Two qubits with YY coupling, and one mode with transverse coupling

With Pauli matrices X, Y, Z and an untruncated oscillator a, in units of a's quantum,
H = 1.5(Z₁ + Z₂) + 0.25Y₁Y₂ + a†a + 0.4X₂(a + a†).
Bound the ground energy E from below, by sums of squares and by constraints on the ground state's moments.

Bounds are rounded outwards (lower ones down, upper ones up). Gaps and percentages come from the printed numbers, unless stated otherwise.

H is real and commutes with Z₁Z₂(−1)^(a†a). A Ritz state with up to 6 quanta gives E ≤ −3.05149486, which is S ≈ 0.0411 below the uncoupled level at −3.0104. Dropping the square A†A with A = 0.4X₂ + a leaves −0.16 + 1.5(Z₁ + Z₂) + 0.25Y₁Y₂, so E ≥ −3.1704, a gap of 2.9 S.

Any other squares A†A may be dropped too, if what remains acts on the qubits alone. Letting A combine a, a† and qubit operators of the same symmetry gives −3.05218, closing 99% of that gap. Further terms in A, the best pair first, with the runners-up in brackets:
Z₁Z₂a and Z₁Z₂a†: −3.051514, 99.98% closed (in their place, the pair with Z₂a would reach about −3.051514 and that with X₁X₂a −3.052103).

Pruned and rounded, such a certificate is H = R + Σ Qᵢⱼvᵢ†vⱼ, with Q positive semidefinite and given by its lower triangle:
v = (X₂, iY₂, Z₁X₂, iZ₁Y₂, a, a†),
Q = [0.449; −0.159, 0.062; −0.132, 0.057, 0.061; 0.389, −0.15, −0.14, 0.368; 0.294, −0.043, 0.043, 0.105, 0.968; 0.106, −0.043, −0.043, 0.105, 0, 0.032].
Expanding reproduces H's terms with oscillators, here up to adjoints:
X₂a: 0.294 + 0.106 = 0.4
a†a: 0.968 + 0.032 = 1
iY₂a: 0.043 − 0.043 = 0
Z₁X₂a: 0.043 − 0.043 = 0
iZ₁Y₂a: −0.105 + 0.105 = 0
What remains is R = −0.972 + 2.064Z₁ + 0.902Z₂ + 0.25Y₁Y₂ + 0.892Z₁Z₂, whose lowest eigenvalue gives E ≥ −3.057. This short version closes 95% of the first gap.

Allowing every A that is linear in the oscillator is the same as minimizing ⟨H⟩ over moments of degree 2 with all ⟨A†A⟩ ≥ 0, and gives −3.051512. An eigenstate also has ⟨[H, O]⟩ = 0, which that optimum violates. Of the most violated cases, these four gain most, with shares from unrounded bounds:
[H, X₁X₂a²] = −0.8X₁a − 2X₁X₂a² + 3i(X₁Y₂a² + Y₁X₂a²) has the mean −0.0051. Imposed alone, it closes 38% of what is left.
[H, iY₁X₂a²] = −0.8iY₁a + 0.5Z₂a² + 3(X₁X₂a² − Y₁Y₂a²) − 2iY₁X₂a² has the mean 0.0048. Imposed alone, it closes 36% of what is left.
[H, iY₁X₂a†a] = 0.4i(Y₁a − Y₁a†) + 0.5Z₂a†a + 3(X₁X₂a†a − Y₁Y₂a†a) has the mean 4.3e-4. Imposed alone, it closes 7.6% of what is left.
[H, X₁Z₂a] = −0.4iX₁Y₂ − X₁Z₂a + 3iY₁Z₂a − 0.8i(X₁Y₂a² + X₁Y₂a†a) has the mean 5.3e-4. Imposed alone, it closes under 1% of what is left.
A ground state has ⟨O†[H, O]⟩ ≥ 0 as well, since O cannot lower its energy. One case limits the fourth moment:
O = a²: ⟨0.8X₂a†²a + 2a†²a²⟩ ≤ 0.

In the table O runs over the products whose commutator fits the degree, and ⟨Oᵢ†[H, Oⱼ]⟩ is a positive matrix.
constraints | moments | lower bound | gap/S | time
degree 2: squares | 27 | −3.051512 | 4.2e-4 | 10 ms
and [H, O] | 27 | −3.0514992 | 1.1e-4 | 20 ms
and O†[H, O] | 27 | −3.05149487* | 2.4e-7 | 50 ms
degree 4: squares alone | 65 | −3.051512 | 4.2e-4 | 30 ms
and O†[H, O] for O = a² | 65 | −3.05149488* | 4.9e-7 | 40 ms
and [H, O] | 65 | −3.05149487* | 2.4e-7 | 40 ms
and O†[H, O] | 65 | −3.05149487* | 2.4e-7 | 0.1 s
*Proved, but the solver was too inaccurate to tell whether these constraints give more.
Squares of degree 4 alone gain nothing, as their quartic terms cannot cancel. The solver's residuals are bounded with the ground state's ‖aᵏψ‖ ≤ 0.4ᵏ, which follows from taking those powers for O. Maximizing ⟨H⟩ under the last row's constraints gives E ≤ −3.0514948 with no trial state.

With ⟨H⟩ held below the Ritz bound, the sixth row encloses these moments of the equal mixture of ground states:
moment | first row's optimum (uncertified) | proved
⟨Z₁⟩ | −0.997 | [−0.9967, −0.9966]
⟨Z₂⟩ | −0.976 | [−0.9757, −0.9756]
⟨Y₁Y₂⟩ | −0.082 | [−0.0818, −0.0817]
⟨X₂a⟩ | −0.106 | [−0.1061, −0.1060]
⟨a²⟩ | 0.042 | [0.0424, 0.0425]
⟨a†a⟩ | 0.012 | [0.0122, 0.0123]